LiH₃⁵⁺ as a zigzag: a lower bound from the local energy, built term by term

An electron moves around these fixed nuclei, with positions (x, y, z) in bohr:
  1: charge 3 at (0.2, 0.07, 0)
  2: charge 1 at (−0.7, −0.75, 0)
  3: charge 1 at (−1.9, −0.15, 0)
  4: charge 1 at (−2.8, −0.97, 0)
E is the ground-state energy. In atomic units, without the constant repulsion between the nuclei, H = −∇²/2 + V, where V is the sum over the nuclei of −(charge)/(distance from the nucleus). Write Δ for ∇².
A variational calculation with many Gaussians gives E ≈ −6.140 (computed). The task is to prove a lower bound without a basis set.

Terms that are alike share a coefficient, and are written as sums:
  Σ is over all the nuclei
  Σ_A is over nucleus 1
  Σ_B is over nucleus 2
  Σ_C is over nucleus 3
  Σ_D is over nucleus 4
  Σ_K is over the pair (1, 2), 1.2 apart
  Σ_L is over the pair (3, 4), 1.2 apart
  Σ_M is over the pair (2, 3), 1.3 apart
Inside a sum, a is the electron's distance from the first nucleus and b from the second. So |∇a| = 1 and Δa = 2/a, and c = ∇a·∇b is the cosine of the angle between the directions to the two nuclei. Also r² = x² + y² + z².

The local energy of φ = exp(−S) is
  W = Hφ/φ = V + ΔS/2 − |∇S|²/2.
For any state ψ, integration by parts gives ⟨ψ|H − W|ψ⟩ = ∫|∇ψ − ψ∇φ/φ|²/2 ≥ 0, so E ≥ inf W (Barta's inequality). Here S must be finite inside the region. It may have cusps, but no kink across a surface, which would add a delta function to W. W is concave in the coefficients of S, so optimizing them is a convex problem with one constraint for each configuration, and only a few constraints are active. Adding a multiple of f to S changes W at the rate Δf/2 − ∇S·∇f. It can raise the best bound by at most its coefficient times the sum of these rates, weighted by the active constraints' Lagrange multipliers. Limits are for ε → 0⁺. Where W diverges, the constraint is that its leading coefficient is not negative, and the rates are those of that coefficient. The rates use the printed coefficients. Multipliers and optimized values are only computed. The multipliers add up to 1, apart from those where W diverges, and negligible ones are left out. “Proved” means that W ≥ the bound was verified for all configurations by interval arithmetic on boxes, with 1/r as a coordinate far away, and with each pole bounded through its coefficient. Proved bounds are rounded down, and the gaps and their percentages come from the bounds and E as printed.

Start with S = α Σ_A(a) + β Σ_B(a) + γ Σ_C(a) + δ Σ_D(a), a product of orbitals on all the nuclei. W's poles at the nuclei must not be negative, so α ≥ 3, β ≥ 1, γ ≥ 1 and δ ≥ 1. But far away all the ∇a are parallel, so |∇S|² tends to at least 36, and the best bound is only −18. S needs each cusp only near its own nucleus.

Each new term comes from a scan of simple ones, with additive constants sized from the variational calculation. Every candidate in turn is added, with all the coefficients roughly optimized, and one is picked by how close its bound comes to the computed E, with a penalty for a long formula. The other candidates shown are sampled afterwards, favouring those that gain, but leaving out any that beat it or nearly tie. Pairs of the candidates shown are tried too, though some may be skipped. A pair is kept only if it looks clearly better than those tried that include the term picked and have no tiny coefficient. The search also tries dropping a term that it added earlier. These tries are reported only when they are adopted.

Round 1. About 360 candidates are tried for a term ηf, including these:
  f = ln(Σ(exp(−3a))), for which, with m for the sum, ∇m = Σ((−3 exp(−3a))∇a), Δm = Σ((9 − 6/a) exp(−3a)) and Δf = Δm/m − |∇m|²/m².
  f = Σ_M(ab/(a + b)), Δf = Σ_M(2a/(b(a + b)) + 2b/(a(a + b)) + 2c/(a + b) − 2a(2 + c)/(a + b)² − 2b(2 + c)/(a + b)² + 4ab(1 + c)/(a + b)³).
  f = ln(5 Σ_A(exp(−1.5a)) + Σ_B(exp(−1.5a)) + Σ_C(exp(−1.5a)) + Σ_D(exp(−1.5a))).
  f = Σ_A(ln(0.5 + a²)), Δf = Σ_A(6/(0.5 + a²) − 4a²/(0.5 + a²)²).
  f = (x³ − 3xy²)/(0.05 + r²)³, Δf = −54x³/(0.05 + r²)⁴ + 162xy²/(0.05 + r²)⁴ + 48r²x³/(0.05 + r²)⁵ − 144r²xy²/(0.05 + r²)⁵.
With all the coefficients optimized again:
  f | best η | bound
  ln(Σ(exp(−3a))) | −0.38 | −6.37
  Σ_M(ab/(a + b)) | 2.2 | −8.30
  ln(5 Σ_A(exp(−1.5a)) + Σ_B(exp(−1.5a)) + Σ_C(exp(−1.5a)) + Σ_D(exp(−1.5a))) | −1.3 | −6.23
  Σ_A(ln(0.5 + a²)) | no gain (meaning under about 1% of what is left to gain)
  (x³ − 3xy²)/(0.05 + r²)³ | no gain
Keep ln(5 Σ_A(exp(−1.5a)) + Σ_B(exp(−1.5a)) + Σ_C(exp(−1.5a)) + Σ_D(exp(−1.5a))), so that S = α Σ_A(a) + β Σ_B(a) + γ Σ_C(a) + δ Σ_D(a) + η ln(5 Σ_A(exp(−1.5a)) + Σ_B(exp(−1.5a)) + Σ_C(exp(−1.5a)) + Σ_D(exp(−1.5a))).
With η = −1.34, δ = 0.05, γ = −0.01, β = 0.01 and α = 1.1, E ≥ −6.231 is proved, which leaves a gap of 0.091 to the computed E.
At the optimum, the active constraints are:
  (1) (−0.01, 0.03, 0.41), 0.46 from nucleus 1: multiplier 0.7
  (2) (0.39, 0.11, 0), 0.19 from nucleus 1: multiplier 0.28
  (3) (−0.82, −0.85, 0), 0.16 from nucleus 2: multiplier 0.02

Round 2. About 360 candidates are tried for a term ζf, including these:
  f = Σ_K(1/(a + b)), Δf = Σ_K(−2/(a(a + b)²) − 2/(b(a + b)²) + 4(1 + c)/(a + b)³).
  f = Σ_M(1/(0.5 + ab)), Δf = Σ_M(−2a/(b(0.5 + ab)²) − 2b/(a(0.5 + ab)²) − 2c/(0.5 + ab)² + 2a²/(0.5 + ab)³ + 2b²/(0.5 + ab)³ + 4abc/(0.5 + ab)³).
  f = Σ_K(a/(a + b)), Δf = Σ_K(2/(a(a + b)) − 2(2 + c)/(a + b)² − 2a/(b(a + b)²) + 4a(1 + c)/(a + b)³).
  f = Σ_M(b/(0.5 + a)), Δf = Σ_M(2/(b(0.5 + a)) − 2b/(a(0.5 + a)²) − 2c/(0.5 + a)² + 2b/(0.5 + a)³).
  f = Σ_M(b/(1 + a)), Δf = Σ_M(2/(b(1 + a)) − 2b/(a(1 + a)²) − 2c/(1 + a)² + 2b/(1 + a)³).
One more from the sample is left out, because its weighted sum of rates is unreliable.
With all the coefficients optimized again:
  f | rates at (1), (2), (3) | weighted sum | best ζ | bound
  Σ_K(1/(a + b)) | 0.50, 1.0, 0.41 | 0.64 | 0.068 | −6.192
  Σ_M(1/(0.5 + ab)) | −0.038, 0.82, −4.9 | 0.11 | no gain
  Σ_K(a/(a + b)) | −0.62, 0.70, −1.6 | −0.27 | −0.11 | −6.204
  Σ_M(b/(0.5 + a)) | 0.31, 0.044, −3.7 | 0.16 | no gain
  Σ_M(b/(1 + a)) | 0.24, −0.25, −1.4 | 0.07 | 0.050 | −6.226
Keep Σ_K(1/(a + b)), so that S = α Σ_A(a) + β Σ_B(a) + γ Σ_C(a) + δ Σ_D(a) + η ln(5 Σ_A(exp(−1.5a)) + Σ_B(exp(−1.5a)) + Σ_C(exp(−1.5a)) + Σ_D(exp(−1.5a))) + ζ Σ_K(1/(a + b)).
With ζ = 0.07, η = −1.32, δ = 0.01, γ = 0.02, β = 0.0634 and α = 1.148, E ≥ −6.195 is proved, which leaves a gap of 0.055.
At the optimum, the active constraints are:
  (1) (−0.06, 0.24, 0.53), 0.61 from nucleus 1: multiplier 0.44
  (2) (0.42, 0.16, 0), 0.24 from nucleus 1: multiplier 0.29
  (3) (0.05, −0.16, 0), 0.27 from nucleus 1: multiplier 0.24
  (4) (−0.87, −0.93, 0), 0.25 from nucleus 2: multiplier 0.03
  (5) (0.2 + ε, 0.07, 0), on nucleus 1: εW → α − 1.44η − 0.675ζ − 3 (to three digits), multiplier 0.12

Round 3. About 350 candidates are tried for a term κf, including these:
  f = ln(Σ_A(exp(−3a)) + Σ_B(exp(−3a)) + Σ_C(exp(−3a)) + 30 Σ_D(exp(−3a))).
  f = y²/(0.05 + r²)², Δf = 2/(0.05 + r²)² − 28y²/(0.05 + r²)³ + 24r²y²/(0.05 + r²)⁴.
  f = y²/(0.2 + r²)², Δf = 2/(0.2 + r²)² − 28y²/(0.2 + r²)³ + 24r²y²/(0.2 + r²)⁴.
  f = ln(Σ_A(exp(−2.5a)) + Σ_B(exp(−2.5a)) + 2 Σ_C(exp(−2.5a)) + Σ_D(exp(−2.5a))).
With all the coefficients optimized again:
  f | rates at (1), (2), (3), (4), (5) | weighted sum | best κ | bound
  ln(Σ_A(exp(−3a)) + Σ_B(exp(−3a)) + Σ_C(exp(−3a)) + 30 Σ_D(exp(−3a))) | 4.4, −2.8, −1.8, −1.8, −2.9 | 0.29 | 0.073 | −6.177
  y²/(0.05 + r²)² | 6.5, 12, −410, 1.1, 0 | −92 | −0.000032 | −6.190
  y²/(0.2 + r²)² | 1.9, 2.9, −20, 0.66, 0 | −3.1 | no gain
  ln(Σ_A(exp(−2.5a)) + Σ_B(exp(−2.5a)) + 2 Σ_C(exp(−2.5a)) + Σ_D(exp(−2.5a))) | 3.6, −2.1, −1.6, −1.9, −2.4 | 0.25 | 0.10 | −6.175
Keep ln(Σ_A(exp(−2.5a)) + Σ_B(exp(−2.5a)) + 2 Σ_C(exp(−2.5a)) + Σ_D(exp(−2.5a))), so that S = α Σ_A(a) + β Σ_B(a) + γ Σ_C(a) + δ Σ_D(a) + η ln(5 Σ_A(exp(−1.5a)) + Σ_B(exp(−1.5a)) + Σ_C(exp(−1.5a)) + Σ_D(exp(−1.5a))) + ζ Σ_K(1/(a + b)) + κ ln(Σ_A(exp(−2.5a)) + Σ_B(exp(−2.5a)) + 2 Σ_C(exp(−2.5a)) + Σ_D(exp(−2.5a))).
With κ = 0.1, ζ = 0.07, η = −1.67, δ = 0, γ = 0.022, β = 0.058 and α = 0.881, E ≥ −6.177 is proved, which leaves a gap of 0.037.
At the optimum, the active constraints are:
  (1) (−0.05, 0.16, 0.57), 0.63 from nucleus 1: multiplier 0.54
  (2) (0.42, 0.14, 0), 0.23 from nucleus 1: multiplier 0.26
  (3) (−0.19, −0.35, 0), 0.57 from nucleus 1: multiplier 0.15
  (4) (0.09, −0.13, 0), 0.23 from nucleus 1: multiplier 0.05
  (5) (0.2 + ε, 0.07, 0), on nucleus 1: εW → α − 1.44η − 0.675ζ − 2.36κ − 3 (to three digits), multiplier 0.43

Round 4. About 350 candidates are tried for a term νf, including these:
  f = xy/(0.2 + r²), Δf = 8r²xy/(0.2 + r²)³ − 14xy/(0.2 + r²)².
  f = y²/(0.5 + r²)², Δf = 2/(0.5 + r²)² − 28y²/(0.5 + r²)³ + 24r²y²/(0.5 + r²)⁴.
  f = Σ_L(ln(0.2 + (a − b)²)), Δf = Σ_L(4(a − b)/(a(0.2 + (a − b)²)) − 4(a − b)/(b(0.2 + (a − b)²)) + 4(1 − c)/(0.2 + (a − b)²) + 8(a − b)²(c − 1)/(0.2 + (a − b)²)²).
  f = ln(Σ_A(exp(−4a)) + 0.2 Σ_B(exp(−4a)) + Σ_C(exp(−4a)) + Σ_D(exp(−4a))).
  f = ln(Σ(a)), for which, with m for the sum, ∇m = Σ((1)∇a), Δm = Σ(2/a) and Δf = Δm/m − |∇m|²/m².
With all the coefficients optimized again:
  f | rates at (1), (2), (3), (4), (5) | weighted sum | best ν | bound
  xy/(0.2 + r²) | 0.37, −2.9, −4.2, 1.7, 0 | −1.1 | −0.0017 | −6.174
  y²/(0.5 + r²)² | 1.0, 1.2, −3.8, −0.20, 0 | 0.27 | no gain
  Σ_L(ln(0.2 + (a − b)²)) | −0.116, −0.329, 0.623, 0.702, 0 | −0.020 | −0.053 | −6.174
  ln(Σ_A(exp(−4a)) + 0.2 Σ_B(exp(−4a)) + Σ_C(exp(−4a)) + Σ_D(exp(−4a))) | 5.7, −4.7, 4.0, −6.1, −4.0 | 0.43 | 0.017 | −6.171
  ln(Σ(a)) | −0.192, −1.03, 1.26, 1.40, 0.154 | −0.046 | −0.25 | −6.170
Keep ln(Σ(a)), so that S = α Σ_A(a) + β Σ_B(a) + γ Σ_C(a) + δ Σ_D(a) + η ln(5 Σ_A(exp(−1.5a)) + Σ_B(exp(−1.5a)) + Σ_C(exp(−1.5a)) + Σ_D(exp(−1.5a))) + ζ Σ_K(1/(a + b)) + κ ln(Σ_A(exp(−2.5a)) + Σ_B(exp(−2.5a)) + 2 Σ_C(exp(−2.5a)) + Σ_D(exp(−2.5a))) + ν ln(Σ(a)).
With ν = −0.2, κ = 0.12, ζ = 0.05, η = −1.83, δ = −0.01, γ = 0.07, β = 0.093 and α = 0.715, E ≥ −6.172 is proved, which leaves a gap of 0.032.
At the optimum, the active constraints are:
  (1) (0.46, 0.19, 0), 0.29 from nucleus 1: multiplier 0.4
  (2) (−0.27, −0.12, 0.62), 0.80 from nucleus 1: multiplier 0.39
  (3) (0.025, −0.04, 0), 0.21 from nucleus 1: multiplier 0.18
  (4) (−0.35, −0.12, 0), 0.58 from nucleus 1: multiplier 0.03
  (5) (0.2 + ε, 0.07, 0), on nucleus 1: εW → α − 1.44η − 0.675ζ − 2.36κ + 0.154ν − 3 (to three digits), multiplier 0.13

Round 5. About 350 candidates are tried for a term τf, including these:
  f = 1/Σ(1/(1 + a)), for which, with m for the sum, ∇m = Σ((−1/(1 + a)²)∇a), Δm = Σ(2/(1 + a)³ − 2/(a(1 + a)²)) and Δf = 2|∇m|²/m³ − Δm/m².
  f = Σ_M(ab/(a + b)).
  f = Σ_M(ab/(1 + a + b)), Δf = Σ_M(2a/(b(1 + a + b)) + 2b/(a(1 + a + b)) + 2c/(1 + a + b) − 2a(2 + c)/(1 + a + b)² − 2b(2 + c)/(1 + a + b)² + 4ab(1 + c)/(1 + a + b)³).
One more from the sample is left out, because its weighted sum of rates is unreliable.
With all the coefficients optimized again:
  f | rates at (1), (2), (3), (4), (5) | weighted sum | best τ | bound
  1/Σ(1/(1 + a)) | −0.231, −0.121, 0.587, 0.263, 0.247 | 0.0061 | no gain
  Σ_M(ab/(a + b)) | −1.33, 0.232, 1.86, 1.60, 0 | −0.059 | −0.28 | −6.1615
  Σ_M(ab/(1 + a + b)) | −1.24, 0.262, 1.70, 1.43, 0 | −0.045 | −0.40 | −6.1599
Keep Σ_M(ab/(1 + a + b)), so that S = α Σ_A(a) + β Σ_B(a) + γ Σ_C(a) + δ Σ_D(a) + η ln(5 Σ_A(exp(−1.5a)) + Σ_B(exp(−1.5a)) + Σ_C(exp(−1.5a)) + Σ_D(exp(−1.5a))) + ζ Σ_K(1/(a + b)) + κ ln(Σ_A(exp(−2.5a)) + Σ_B(exp(−2.5a)) + 2 Σ_C(exp(−2.5a)) + Σ_D(exp(−2.5a))) + ν ln(Σ(a)) + τ Σ_M(ab/(1 + a + b)).
With τ = −0.4, ν = −0.51, κ = 0.1, ζ = 0.014, η = −1.8, δ = −0.064, γ = 0.245, β = 0.295 and α = 0.734, E ≥ −6.161 is proved, which leaves a gap of 0.021.
At the optimum, the active constraints with the largest multipliers, apart from those where W diverges, are:
  (1) (0.53, 0.11, 0), 0.33 from nucleus 1: multiplier 0.33
  (2) (−0.225, 0.365, 0.001), 0.52 from nucleus 1: multiplier 0.23
  (3) (−0.13, −0.02, 0), 0.34 from nucleus 1: multiplier 0.16
  (4) (0.15, −0.73, 0), 0.80 from nucleus 1: multiplier 0.15

Round 6. About 340 candidates are tried for a term ξf, including these:
  f = z²/(0.5 + r²), Δf = 2/(0.5 + r²) − 14z²/(0.5 + r²)² + 8r²z²/(0.5 + r²)³.
  f = ln(Σ_A(exp(−4a)) + 2 Σ_B(exp(−4a)) + Σ_C(exp(−4a)) + Σ_D(exp(−4a))).
  f = ln(5 Σ_A(exp(−4a)) + Σ_B(exp(−4a)) + Σ_C(exp(−4a)) + Σ_D(exp(−4a))).
  f = ln(Σ_A(exp(−4a)) + 0.2 Σ_B(exp(−4a)) + Σ_C(exp(−4a)) + Σ_D(exp(−4a))).
With all the coefficients optimized again:
  f | best ξ | bound
  z²/(0.5 + r²) | 0.0013 | −6.1592
  ln(Σ_A(exp(−4a)) + 2 Σ_B(exp(−4a)) + Σ_C(exp(−4a)) + Σ_D(exp(−4a))) | 0.0077 | −6.1594
  ln(5 Σ_A(exp(−4a)) + Σ_B(exp(−4a)) + Σ_C(exp(−4a)) + Σ_D(exp(−4a))) | 0.021 | −6.1551
  ln(Σ_A(exp(−4a)) + 0.2 Σ_B(exp(−4a)) + Σ_C(exp(−4a)) + Σ_D(exp(−4a))) | 0.021 | −6.1545
Keep ln(Σ_A(exp(−4a)) + 0.2 Σ_B(exp(−4a)) + Σ_C(exp(−4a)) + Σ_D(exp(−4a))), so that S = α Σ_A(a) + β Σ_B(a) + γ Σ_C(a) + δ Σ_D(a) + η ln(5 Σ_A(exp(−1.5a)) + Σ_B(exp(−1.5a)) + Σ_C(exp(−1.5a)) + Σ_D(exp(−1.5a))) + ζ Σ_K(1/(a + b)) + κ ln(Σ_A(exp(−2.5a)) + Σ_B(exp(−2.5a)) + 2 Σ_C(exp(−2.5a)) + Σ_D(exp(−2.5a))) + ν ln(Σ(a)) + τ Σ_M(ab/(1 + a + b)) + ξ ln(Σ_A(exp(−4a)) + 0.2 Σ_B(exp(−4a)) + Σ_C(exp(−4a)) + Σ_D(exp(−4a))).
With ξ = 0.021, τ = −0.4, ν = −0.5, κ = 0.11, ζ = 0.014, η = −1.826, δ = −0.066, γ = 0.2434, β = 0.292 and α = 0.8024, E ≥ −6.1552 is proved, which leaves a gap of 0.015.

In all, S = 0.8024 Σ_A(a) + 0.292 Σ_B(a) + 0.2434 Σ_C(a) − 0.066 Σ_D(a) − 1.826 ln(5 Σ_A(exp(−1.5a)) + Σ_B(exp(−1.5a)) + Σ_C(exp(−1.5a)) + Σ_D(exp(−1.5a))) + 0.014 Σ_K(1/(a + b)) + 0.11 ln(Σ_A(exp(−2.5a)) + Σ_B(exp(−2.5a)) + 2 Σ_C(exp(−2.5a)) + Σ_D(exp(−2.5a))) − 0.5 ln(Σ(a)) − 0.4 Σ_M(ab/(1 + a + b)) + 0.021 ln(Σ_A(exp(−4a)) + 0.2 Σ_B(exp(−4a)) + Σ_C(exp(−4a)) + Σ_D(exp(−4a)))
gives E ≥ −6.1552. The gap is 0.25% of the binding energy, −E.